Lowest level of a dodecomino with hard, free and attractive walls

· · A · · ·
B C D E F G
H I J K L ·

In the union of these 12 unit squares, a particle has the energy ∫|∇ψ|² + ∮αψ², so that ∂ψ/∂n + αψ = 0 on the boundary. Here α = −1.5 along the left of A; α = 0 (free, or Neumann) along the right of A, the top of A and the bottom of G; and α = ∞ (hard, ψ = 0) on every other wall. Bound the lowest eigenvalue λ, in the continuum, and decide its sign. Also bound s = ∫ψ² over the wall with α = −1.5, for the normalized ground state.

Bounds are rounded outwards (lower ones down, upper ones up). Gaps and the bounds on s come from the printed numbers.

Along a straight run of squares, the energy per unit probability is at least the lowest level of an interval with the same length and end coefficients.

direction | runs | length | α at the ends | level ≥
along x | A | 1 | −1.5, 0 | −2.631
along x | BCDEFG | 6 | ∞, ∞ | 0.274
along x | HIJKL | 5 | ∞, ∞ | 0.394
along y | ADJ | 3 | 0, ∞ | 0.274
along y | BH, CI, EK, FL | 2 | ∞, ∞ | 2.467
along y | G | 1 | 0, ∞ | 2.467

No square's two runs are cheaper than A's, so slicing gives λ ≥ −2.357.

From above, try a piecewise bilinear ψ with these corner values:

 ·  · 11  4  ·  ·  ·
 0  0  0  0  0  0  0
 0  0  0  0  0  0  0
 0  0  0  0  0  0  ·

Summed over A to L, ∫|∇ψ|² = (460 + 0 + 0 + 0 + 0 + 0 + 0 + 0 + 0 + 0 + 0 + 0)/6 = 230/3 and ∫ψ² = (724 + 0 + 0 + 0 + 0 + 0 + 0 + 0 + 0 + 0 + 0 + 0)/36 = 181/9. The integral of ψ² is 121/3 where α = −1.5. So λ ≤ 291/362 ≤ 0.8039.

Hersch's method gives each shared edge its own number p, and adds p∫ψ² over that edge to the energy on one side and −p∫ψ² on the other, which changes nothing in total. Each square then separates into intervals with these Robin coefficients at their ends (α at walls), and λ is at least the lowest square's level. The table gives each interval's two coefficients and its ground state, with rounded constants and coordinates measured within the square, and adds up the exact levels, each rounded down.

square | x ends: ground state | y ends: ground state | level ≥
A | (−1.5, 0): cosh(1.62(1−x)) | (2.2, 0): cos(1.11(1−y)) | −2.631 + 1.221 = −1.410
B | (∞, −1.7): sinh(1.55x) | (−0.5, ∞): sin(1.17(1−y)) | −2.418 + 1.358 = −1.060
C | (1.7, −2.5): cosh(2.51x + 0.83) | (1.8, ∞): sin(2.25(1−y)) | −6.282 + 5.046 = −1.236
D | (2.5, 2.5): cos(1.86x − 0.93) | (1.3, −2.2): cosh(2.21y + 0.67) | 3.465 − 4.901 = −1.436
E | (−2.5, 1.7): cosh(2.51(1−x) + 0.83) | (1.8, ∞): sin(2.25(1−y)) | −6.282 + 5.046 = −1.236
F | (−1.7, 2): sinh(1.69(1−x) + 1.2) | (−0.4, ∞): sin(1.26(1−y)) | −2.858 + 1.598 = −1.260
G | (−2, ∞): sinh(1.92(1−x)) | (0, ∞): cos(πy/2) | −3.668 + 2.467 = −1.201
H | (∞, −2.2): sinh(2.14x) | (∞, 0.5): sin(1.84y) | −4.580 + 3.373 = −1.207
I | (2.2, 0.2): sin(1.22x + 0.51) | (∞, −1.8): sinh(1.68y) | 1.499 − 2.819 = −1.320
J | (−0.2, −0.2): cosh(0.643x − 0.32) | (∞, −1.3): sinh(0.978y) | −0.414 − 0.956 = −1.370
K | (0.2, 2.2): sin(1.22(1−x) + 0.51) | (∞, −1.8): sinh(1.68y) | 1.499 − 2.819 = −1.320
L | (−2.2, ∞): sinh(2.14(1−x)) | (∞, 0.4): sin(1.79y) | −4.580 + 3.206 = −1.374

Hence λ ≥ −1.436, set by D. Subdividing tightens this. Each row below uses the optimal p on its grid for the lower bound, and Rayleigh–Ritz with piecewise biquadratic functions for the upper one. The best trial state's kinetic energy is 2.87. Graded parts grow as 1:3:5:… from both ends.

parts per side | numbers p | functions | lower | upper | gap/kinetic energy | time
1 | 15 | 37 | −1.409 | −0.687 | 25% | 9 ms
2 equal | 78 | 171 | −1.331 | −0.800 | 19% | 20 ms
4 graded | 348 | 727 | −1.170 | −0.923 | 8.6% | 60 ms
8 graded | 1464 | 2991 | −1.081 | −0.972 | 3.8% | 0.2 s
16 graded | 6000 | 12127 | −1.038 | −0.991 | 1.6% | 1.0 s

The attraction pulls λ below zero, which row 1 above is the first to prove.

If α = −1.5 is changed to β, the old ground state shows that the new level is at most −0.991 + (β + 1.5)s.

β | lower | upper | hence
−2.25 | −3.529 | −3.463 | s ≤ 3.39
−1.65 | −1.458 | −1.391 | s ≤ 3.12
−1.35 | −0.686 | −0.618 | s ≥ 2.03
−0.75 | 0.436 | 0.506 | s ≥ 1.90

The best biquadratic trial state has s = 2.57.